An electron in a layer with image forces and an electric field: hypervirial bounds

In effective atomic units, H = −½ d²/dz² + 0.25/z − ½z acts in the 1D continuum region 0 < z < 3, with ψ = 0 on both walls. The 1/z term is the repulsion from an image charge. The electric force is 0.5, towards the right wall. Use moments of the density to locate E, the lowest level, and its force on the wall at z = R = 3, meaning −∂E/∂R at fixed potential.

Bounds, including intermediate ones, are rounded outwards (lower ones down, upper ones up), and the e at which the search starts is rounded down. Gaps come from the printed numbers.

With z = 3x and e = 18E, u = ψ obeys −u″ + Qu = eu, where Q = (3/2)/x − 27x. Let ∫u² dx = 1 and w = u′(1)². For g(0) = 0, the commutator with g∂ + ∂g gives ⟨Dg⟩ = g(1)w, where Dg = ½g‴ + 2(e − Q)g′ − Q′g. So
  g = x: w = 2e − (3/2)⟨1/x⟩ + 81⟨x⟩
  g = x²: w = 4e⟨x⟩ − 9/2 + 135⟨x²⟩
  g = x³: w = 6e⟨x²⟩ + 3 − (15/2)⟨x⟩ + 189⟨x³⟩
  g = x⁴: w = 8e⟨x³⟩ + 12⟨x⟩ − (21/2)⟨x²⟩ + 243⟨x⁴⟩
  g = x⁵: w = 10e⟨x⁴⟩ + 30⟨x²⟩ − (27/2)⟨x³⟩ + 297⟨x⁵⟩
  g = x⁶: w = 12e⟨x⁵⟩ + 60⟨x³⟩ − (33/2)⟨x⁴⟩ + 351⟨x⁶⟩
  g = x⁷: w = 14e⟨x⁶⟩ + 105⟨x⁴⟩ − (39/2)⟨x⁵⟩ + 405⟨x⁷⟩
  g = x⁸: w = 16e⟨x⁷⟩ + 168⟨x⁵⟩ − (45/2)⟨x⁶⟩ + 459⟨x⁸⟩
If Dg > 0 inside and g(1) ≤ 0, the two sides have opposite signs, so no level has that e. Dg is linear in e, so checking two energies excludes all between. The windows below are placed knowing the levels, from local-energy bounds.

Since 0.25/z − ½z ≥ −17/12, and the lowest level without it is at least 0.5483, E ≥ −0.8684. The search therefore starts at e = −16.

g = −x + x² − 10x³ + 10x⁴ has g(1) = 0 and
  x·Dg = e(−2x + 4x² − 60x³ + 80x⁴) + 3/2 − (69/2)x + 114x² + 30x³ − 1890x⁴ + 2430x⁵.
At e = −16 that is 3/2 − (5/2)x + 50x² + 990x³ − 3170x⁴ + 2430x⁵, which stays above 1.4 on 0 < x < 1, coming closest near x = 0.02.
At e = −12 that is 3/2 − (21/2)x + 66x² + 750x³ − 2850x⁴ + 2430x⁵, which stays above 0.51 on 0 < x < 1, coming closest near x = 0.61.
This excludes −16 ≤ e ≤ −12.

g = −x − x² + 4x³ − 35x⁴ + 59x⁵ − 26x⁶ has g(1) = 0 and
  x·Dg = e(−2x − 4x² + 24x³ − 280x⁴ + 590x⁵ − 312x⁶) + 3/2 + (33/2)x − 531x² + (4005/2)x³ − (3201/2)x⁴ − 8076x⁵ + 17523x⁶ − 9126x⁷.
At e = −12 that is 3/2 + (81/2)x − 483x² + (3429/2)x³ + (3519/2)x⁴ − 15156x⁵ + 21267x⁶ − 9126x⁷, which stays above 1.4 on 0 < x < 1, coming closest near x = 0.
At e = −9 that is 3/2 + (69/2)x − 495x² + (3573/2)x³ + (1839/2)x⁴ − 13386x⁵ + 20331x⁶ − 9126x⁷, which stays above 1.1 on 0 < x < 1, coming closest near x = 0.17.
This excludes −12 ≤ e ≤ −9.

g = −x − 4x² + 4x³ − 7x⁴ + 177x⁵ − 434x⁶ + 376x⁷ − 111x⁸ has g(1) = 0 and
  x·Dg = e(−2x − 16x² + 24x³ − 56x⁴ + 1770x⁵ − 5208x⁶ + 5264x⁷ − 1776x⁸) + 3/2 + 30x − 195x² + (9687/2)x³ − (55347/2)x⁴ + 44940x⁵ + 26589x⁶ − (299673/2)x⁷ + 152280x⁸ − 50949x⁹.
At e = 7 that is 3/2 + 16x − 307x² + (10023/2)x³ − (56131/2)x⁴ + 57330x⁵ − 9867x⁶ − (225977/2)x⁷ + 139848x⁸ − 50949x⁹, which stays above 0.69 on 0 < x < 1, coming closest near x = 0.38.
At e = 13 that is 3/2 + 4x − 403x² + (10311/2)x³ − (56803/2)x⁴ + 67950x⁵ − 41115x⁶ − (162809/2)x⁷ + 129192x⁸ − 50949x⁹, which stays above 0.038 on 0 < x < 1, coming closest near x = 0.26.
This excludes 7 ≤ e ≤ 13.

Local-energy bounds show that the lowest level is the only one between e = −9 and 7, with the next Δ ≈ 32.1 higher. For each degree of g, linear programs extend chains of excluded windows inwards from those two values until the steps become small, each aimed part of the way to the known level and checked exactly. On what is left, any g with g(1) = 1 puts w between the extremes of Dg.
degree | new windows | e ≥ | e ≤ | gap/Δ | w ≥ | w ≤ | seconds
4 | 0 | −9 | 7 | 0.50 | 3 | 54 | 0.06
6 | 2 | −7 | 7 | 0.44 | 7 | 52 | 0.1
8 | 11 | −3.7 | −0.6 | 0.097 | 26 | 42 | 0.3
10 | 14 | −2.4 | −1.2 | 0.037 | 34.3 | 40.9 | 0.3
12 | 14 | −1.90 | −1.34 | 0.017 | 37.3 | 40.8 | 0.4
14 | 11 | −1.72 | −1.34 | 0.012 | 38.4 | 40.8 | 0.5
16 | 4 | −1.71 | −1.34 | 0.012 | 38.5 | 40.7 | 0.4
The best of these give −0.095 ≤ E ≤ −0.074, and the force w/(2R³) = w/54 lies between 0.712 and 0.754.

The eigenfunction has e ≈ −1.35, ⟨1/x⟩ ≈ 2.003, ⟨x⟩ ≈ 0.5726 and ⟨x²⟩ ≈ 0.3575 (uncertified), so the first relation reads w ≈ −2.70 − 3.00 + 46.38 ≈ 40.7.